Delsarte–Yudin bounds for 27 quaternionic lines on ℍP² with the Riesz repulsion 1/√r

N = 27 lines in quaternionic 3-space act as classical particles. Unit vectors x and y have the distance r = √(1 − |⟨x,y⟩|²). The energy E sums 1/√r over all 351 pairs, and E₀ is its minimum.

Bounds are rounded outwards (lower ones down, upper ones up). Gaps come from the printed bounds.

With t = |⟨x,y⟩|², a pair has f(t) = 1/(1 − t)^(1/4). The zonal polynomials of ℍP² are P₁ = (3t − 1)/2, P₂ = (28t² − 21t + 3)/10, P₃ = (30t³ − 36t² + 12t − 1)/5, P₄ = (99t⁴ − 165t³ + 90t² − 18t + 1)/7, … By the addition theorem, each structure factor S_k = 1 + (2/27) Σ_pairs P_k(t) is a sum of squares. For h = Σ c_k P_k,
E = 364.5 c₀ − 13.5 h(1) + Σ_pairs (f − h) + 13.5 Σ_(k≥1) c_k S_k,
so E₀ ≥ 364.5 c₀ − 13.5 h(1) if h ≤ f and c₁, c₂, … ≥ 0.

Where should h touch f? The uniform moments are ⟨t^j⟩ = 1/3, 1/7, 1/14, … If S₁ to S_m vanished, a particle's 26 partners would have Σ t^j = 27⟨t^j⟩ − 1 = 8, 20/7, 13/14, … up to j = m. Rule m, the Gauss or Radau quadrature for these sums, puts w partners at each root t of a polynomial. As f's derivatives are nonnegative, its Hermite interpolant there is an h ≤ f. Each has c_k ≥ 0, and proves E₀ ≥ 13.5 Σ w f. The last column is the rule's own 1 + Σ w P_(m+1)(t), which no real configuration can make negative. All entries are calculated from the unrounded t and w.
m | polynomial | t (w) | f(t) | lower bound | S_(m+1)
1 | 13t − 4 | 4/13 (26) | 1.096 | 384.79 | −1.1
2 | t(14t − 5) | 0 (3.6), 5/14 (22.4) | 1.000, 1.117 | 386.317 | 0.55
At m = 3, 56t² − 7t − 4 has a root outside (0, 1). Rule 2 has S₄ = 2.0, S₅ = 0.39, S₆ = 1.2, S₇ = 0.89, S₈ = 1.2, and nothing negative up to k = 14, so by duality those degrees add nothing.

For an explicit h of degree 2, round the nodes to 0, 0.35, 0.35 (doubled where h is tangent). Calculated unrounded and shown to 5 decimals, f's divided differences are
order 0: 1, 1.11371, 1.11371
order 1: 0.32488, 0.42835
order 2: 0.29562
h = 1 + 0.32488t + 0.29562t(t − 0.35)
= 1 + 0.22142t + 0.29562t²
= 1.11604 + 0.29542 P₁ + 0.10558 P₂.
Here f − h = t(t − 0.35)² f⁽³⁾(ξ)/6 ≥ 0, h(1) = 1.51704 and E₀ ≥ 386.31.

The best of 1000 numerical descents has, numerically, 17 kinds of site, with t from 0.002 to 0.445. Its verified energy gives 386.317 ≤ E₀ ≤ 386.447. Random positions average 394.105, so the correlation energy (the amount that the upper bound saves) is 7.658. Relative to the correlation energy, the gap is 22% at degree 1 and 1.7% at 2.

Of the remaining gap of 0.130, Σ (f − h) supplies 88.4% (all shares are uncertified, and from unrounded values). Here the trial's pairs are assigned to the relaxed optimum's nearest shell in t:
r | partners, relaxed | partners, trial | share of gap
0.802 | 22.4 | 21.85 | 51.7%
1.000 | 3.60 | 4.15 | 36.7%
The S_k supply 11.6%. Forbidding P_k at degree 2 adds the last column to the relative gap. A 0 means zero within the solvers' tolerance.
k | c_k | relaxed S_k | trial S_k | share of gap | loss
1 | 0.297 | 0 | 0.00022 | 0.7% | 461%
2 | 0.107 | 0 | 0.0097 | 10.9% | 20%

No slack term can exceed the gap, so a ground state has every r ≥ 0.44 (by interval bounds on the last f − h; the trial's least is 0.745) and S₁ ≤ 0.130/(13.5c₁) ≤ 0.033.